The Neumann gap of a polyomino of 22 squares

· · · · A · · · ·
· · · B C · · · ·
· D E F G H I J K
L M N O P Q R · ·
S T U · V · · · ·

With ∂ψ/∂n = 0 on the boundary of these 22 unit squares, the continuum −∇² has λ₁ = 0. Bound λ₂. How good are the upper bounds from its area and moments?

Bounds are rounded outwards (lower ones down, upper ones up). Widths and ratios come from the printed bounds.

Let m be the mean of ψ on a square. Over adjacent pairs, Σ(m − m′)² ≤ ∫|∇ψ|², and the variance within the squares is at most ∫|∇ψ|²/π². Adding the variances between and within them gives 1/λ₂ ≤ 1/a + 1/π², where a is the gap of the squares' graph Laplacian.

Dropping CG, MN, NO, OP, PQ, QR, ST and TU leaves a tree. Join every pair of squares by its path. By Cauchy–Schwarz, 22/a is at most the largest total length of the paths through one link.

link | smaller side | sizes | each side's summed distances to it | total length
FG | GHIJKPQRV | 9, 13 | 18, 31 | 9×13 + 13×18 + 9×31 = 630
EF | DELMNSTU | 8, 14 | 16, 34 | 8×14 + 14×16 + 8×34 = 608
GH | HIJKQR | 6, 16 | 9, 47 | 6×16 + 16×9 + 6×47 = 522
DE | DLMST | 5, 17 | 8, 51 | 5×17 + 17×8 + 5×51 = 476
DM | LMST | 4, 18 | 4, 68 | 4×18 + 18×4 + 4×68 = 416
HI | IJKR | 4, 18 | 4, 64 | 4×18 + 18×4 + 4×64 = 400
BF | ABC | 3, 19 | 3, 52 | 3×19 + 19×3 + 3×52 = 270
LM | LS | 2, 20 | 1, 87 | 2×20 + 20×1 + 2×87 = 234
IJ | JK | 2, 20 | 1, 83 | 2×20 + 20×1 + 2×83 = 226
BC | AC | 2, 20 | 1, 71 | 2×20 + 20×1 + 2×71 = 202
EN | NU | 2, 20 | 1, 61 | 2×20 + 20×1 + 2×61 = 182
GP | PV | 2, 20 | 1, 59 | 2×20 + 20×1 + 2×59 = 178
LS | S | 1, 21 | 0, 107 | 21 + 107 = 128
JK | K | 1, 21 | 0, 103 | 21 + 103 = 124
AC | A | 1, 21 | 0, 91 | 21 + 91 = 112
MT | T | 1, 21 | 0, 89 | 21 + 89 = 110
IR | R | 1, 21 | 0, 85 | 21 + 85 = 106
NU | U | 1, 21 | 0, 81 | 21 + 81 = 102
PV | V | 1, 21 | 0, 79 | 21 + 79 = 100
HQ | Q | 1, 21 | 0, 71 | 21 + 71 = 92
FO | O | 1, 21 | 0, 57 | 21 + 57 = 78

So a ≥ 11/315 and λ₂ ≥ 0.0347. The full Laplacian has the diagonal (1, 2, 3, 2, 3, 4, 4, 3, 3, 2, 1, 2, 4, 4, 3, 4, 3, 2, 2, 3, 2, 1). With 0.126 taken off it, the pivots are 0.874, 1.87, 1.20, 1.87, 2.34, 2.68, 2.26, 2.43, 2.46, 1.47, 0.193, 1.87, 2.66, 2.73, 1.73, 2.21, 1.41, −0.796, 1.21, 1.15, 0.118, 0.128. Only R's is negative, so a > 0.126 and λ₂ ≥ 0.124. From above, try a bilinear ψ with these corner values:

  ·   ·   ·   ·   1   1   ·   ·   ·   ·
  ·   ·   ·   0   1   1   ·   ·   ·   ·
  · −11  −9  −3   1   4  12  17  21  23
−15 −13 −10  −5   0   6  11  16  21  23
−15 −14 −12  −8   1   5  11  13   ·   ·
−15 −14 −12 −11   4   3   ·   ·   ·   ·

Summed from A to V, ∫|∇ψ|² = (0 + 60 + 36 + 52 + 196 + 136 + 132 + 264 + 156 + 124 + 24 + 16 + 52 + 160 + 316 + 154 + 184 + 96 + 6 + 24 + 60 + 40)/6 = 1144/3, ∫ψ² = (36 + 30 + 126 + 4186 + 1738 + 178 + 336 + 2580 + 7134 + 12718 + 17436 + 7318 + 5428 + 2836 + 478 + 400 + 2542 + 5898 + 7572 + 6096 + 4188 + 394)/36 = 22412/9 and ∫ψ = −1/4. Without its mean, ψ gives λ₂ ≤ 0.154. On triangles of diameter h, Crouzeix–Raviart elements with Liu's correction, and conforming linear ones, give these lower and upper bounds:

h | edges | lower | upper | width/upper | time
1 | 147 | 0.131 | 0.154 | 15% | 10 ms
1/2 | 558 | 0.1378 | 0.1465 | 5.9% | 20 ms
1/4 | 2172 | 0.1403 | 0.1438 | 2.4% | 60 ms
1/8 | 8568 | 0.1413 | 0.1427 | 0.98% | 0.4 s (also bounding λ₃ to λ₆)

From the picture's lower left corner, the centroid is (43/11, 2), the variances of x and y are 1702/363 and 38/33, and their covariance is 35/44. So 4x + y, less its mean, gives λ₂ ≤ 0.206, which is 1.4 times the table's 0.1427. The disc of equal area (Szegő–Weinberger) gives 1.8412²π/22 ≤ 0.485, or 3.4 times.